Ground-state bootstrap of a chain of double wells

On the whole of ℝ³, with ħ = 1, H = ½(p_x² + p_y² + p_z²) + V and
  V = −(x² + y² + z²) + 0.25(x⁴ + y⁴ + z⁴) + 3(x²y² + y²z²).
Bound the ground energy E₀ on both sides.

Bounds, including derived ones, are rounded outwards (lower ones down, upper ones up). Widths, growth factors and percentages come from the printed numbers, and keep two significant digits.

Expanded, V = 0.25x⁴ + 3x²y² + 0.25y⁴ + 3y²z² + 0.25z⁴ − x² − y² − z². The ground state is invariant under z → −z, y → −y, x → −x and (x, z) → (z, x). The partial derivatives of V are
  V_x = x³ + 6xy² − 2x
  V_y = 6x²y + y³ + 6yz² − 2y
  V_z = 6y²z + z³ − 2z
Stationarity, ⟨[H, O]⟩ = 0, gives
  O = xp_x: ⟨p_x²⟩ = ⟨x⁴⟩ + 6⟨x²y²⟩ − 2⟨x²⟩
  O = yp_y: ⟨p_y²⟩ = 6⟨x²y²⟩ + ⟨y⁴⟩ + 6⟨y²z²⟩ − 2⟨y²⟩
So E₀ = ⟨ε⟩, with ε = 0.75x⁴ + 9x²y² + 0.75y⁴ + 9y²z² + 0.75z⁴ − 2x² − 2y² − 2z².

Every state has ⟨O†O⟩ ≥ 0, and the ground state also has ⟨O†[H, O]⟩ ≥ 0, as O cannot lower its energy. For O = ∂_x + W, with a polynomial W, these are ⟨P⟩ ≥ 0 and ⟨N⟩ ≥ 0, where
  P = xV_x + W² − W_x, N = ½V_xx − 2WV_x + 0.5|∇W|², and likewise in the other variables.

From below:
  O = ∂_x + 0.3x: P₁ = x⁴ + 6x²y² − 1.91x² − 0.3
  O = ∂_y + y: P₂ = 6x²y² + y⁴ + 6y²z² − y² − 1
  O = ∂_z + 0.3z: P₃ = 6y²z² + z⁴ − 1.91z² − 0.3
  ε − 0.5P₁ − 0.5P₂ − 0.5P₃ = 0.25x⁴ + 3x²y² + 0.25y⁴ + 3y²z² + 0.25z⁴ − 1.045x² − 1.5y² − 1.045z² + 0.8
This equals −1.5 + 2.65x²y² + 2.65y²z² + vᵀGv, where the positive pivots of G's Gaussian elimination show that it is a sum of squares:
  v = (z², y², x², 1), G = [0.25, 0.175, 0, −0.5225; 0.175, 0.25, 0.175, −0.75; 0, 0.175, 0.25, −0.5225; −0.5225, −0.75, −0.5225, 2.3], pivots ≈ 0.25, 0.13, 0.0098, 0.048
Hence E₀ ≥ −1.5.

From above:
  O = ∂_x + 3.7x: N₄ = −7.4x⁴ − 44.4x²y² + 16.3x² + 3y² + 5.845
  O = ∂_y + 3y: N₅ = −36x²y² − 6y⁴ − 36y²z² + 3x² + 13.5y² + 3z² + 3.5
  O = ∂_z + 3.7z: N₆ = −44.4y²z² − 7.4z⁴ + 3y² + 16.3z² + 5.845
  −ε − 0.103N₄ − 0.142N₅ − 0.103N₆ = 0.0122x⁴ + 0.6852x²y² + 0.102y⁴ + 0.6852y²z² + 0.0122z⁴ − 0.1049x² − 0.535y² − 0.1049z² − 1.70107
This equals −2.46 + 0.65x²y² + 0.65y²z² + vᵀGv:
  v = (z², y², x², 1), G = [0.0122, 0.0176, 0, −0.05245; 0.0176, 0.102, 0.0176, −0.2675; 0, 0.0176, 0.0122, −0.05245; −0.05245, −0.2675, −0.05245, 0.75893], pivots ≈ 0.012, 0.077, 0.0082, 0.044
Hence E₀ ≤ 2.46.

Give weight 1 to x, y and z and weight 2 to each momentum. Both conditions, for all O up to a total weight, and stationarity, for products of two such O, form a semidefinite program in the moments. Its least and greatest ⟨H⟩ bound E₀, and its duals are checked exactly. The width between the bounds is relative to the zero-point energy, E₀ − min V ≈ 2.76.

constraints | free moments | lower | upper | width | seconds
⟨V⟩ with position moments only | 6 | −2.0001 | none | — | 0.04
weight 2, without ⟨O†[H, O]⟩ ≥ 0 | 6 | −1.40 | none | — | 0.05
weight 2 (13 operators) | 6 | −1.40 | 2.38 | 1.4 | 0.1
weight 3 (32 operators) | 14 | 0.709 | 1.27 | 0.20 | 0.2
weight 4 (71 operators) | 27 | 0.7585 | 0.815 | 0.020 | 0.5
weight 5 (140 operators) | 49 | 0.760725 | 0.76161 | 3.2×10⁻⁴ | 1
weight 6 (259 operators) | 81 | 0.7607833 | 0.760797 | 5.0×10⁻⁶ | 7
weight 7 (448 operators) | 131 | 0.76078552 | 0.76078568 | 5.8×10⁻⁸ | 32

Trial states give E₀ ≤ 0.88 (Hartree product) and E₀ ≤ 0.76078580 (24 oscillator states a variable). The bootstrap's upper bound passes the first at weight 4.

With constraints left out at weight 5, each bound's distance from the opposite end of the best interval, [0.76078552, 0.76078568], grows by the factor in brackets:

restriction | lower | upper
momenta appear in no product | 0.706 (×900) | 1.79 (×1200)
⟨O†O⟩ only without momenta | 0.750 (×180) | 0.796 (×43)
⟨O†[H, O]⟩ ≥ 0 only to weight 4, stationarity kept | 0.7585 (×38) | 0.815 (×66)
⟨O†O⟩ only to weight 4 | 0.76042 (×6.0) | 0.773 (×15)
no O of weight 5 acts on y | 0.7593 (×24) | 0.799 (×46)

The same constraints bound other means. The further columns are uncertified.

mean of | certified at weight 5 | a loose optimum at weight 2, without ⟨O†[H, O]⟩ ≥ 0 | Hartree product state
x² | [0.62336, 0.62423] | 1.721 | 0.60
y² | [0.26255, 0.26308] | 0.51 | 0.21
x²y² | [0.11644, 0.11654] | 0 within 10⁻⁴ | 0.12
x²z² | [0.4198, 0.4217] | 3.59 | 0.36
x⁴ | [1.0084, 1.0101] | 3.588 | 0.90
p_x² | [0.46028, 0.46096] | 0.15 | 0.45

The loose optimum has ⟨x⁴⟩/⟨x²⟩² = 1.21, while the true ratio is in [2.587, 2.600]. O = x − 0.05x³ − 0.13xy² + 0.03xz² has zero mean, ⟨O[H, O]⟩ ≤ 0.4094 and ⟨O²⟩ ≥ 0.5247, so E₁ − E₀ ≤ 0.781 (diagonalization gives 0.777). A Gaussian with variances 0.52, 0.22 and 0.52 gives E₀ ≤ 0.918, above the best upper bound by 5.7% of the zero-point energy.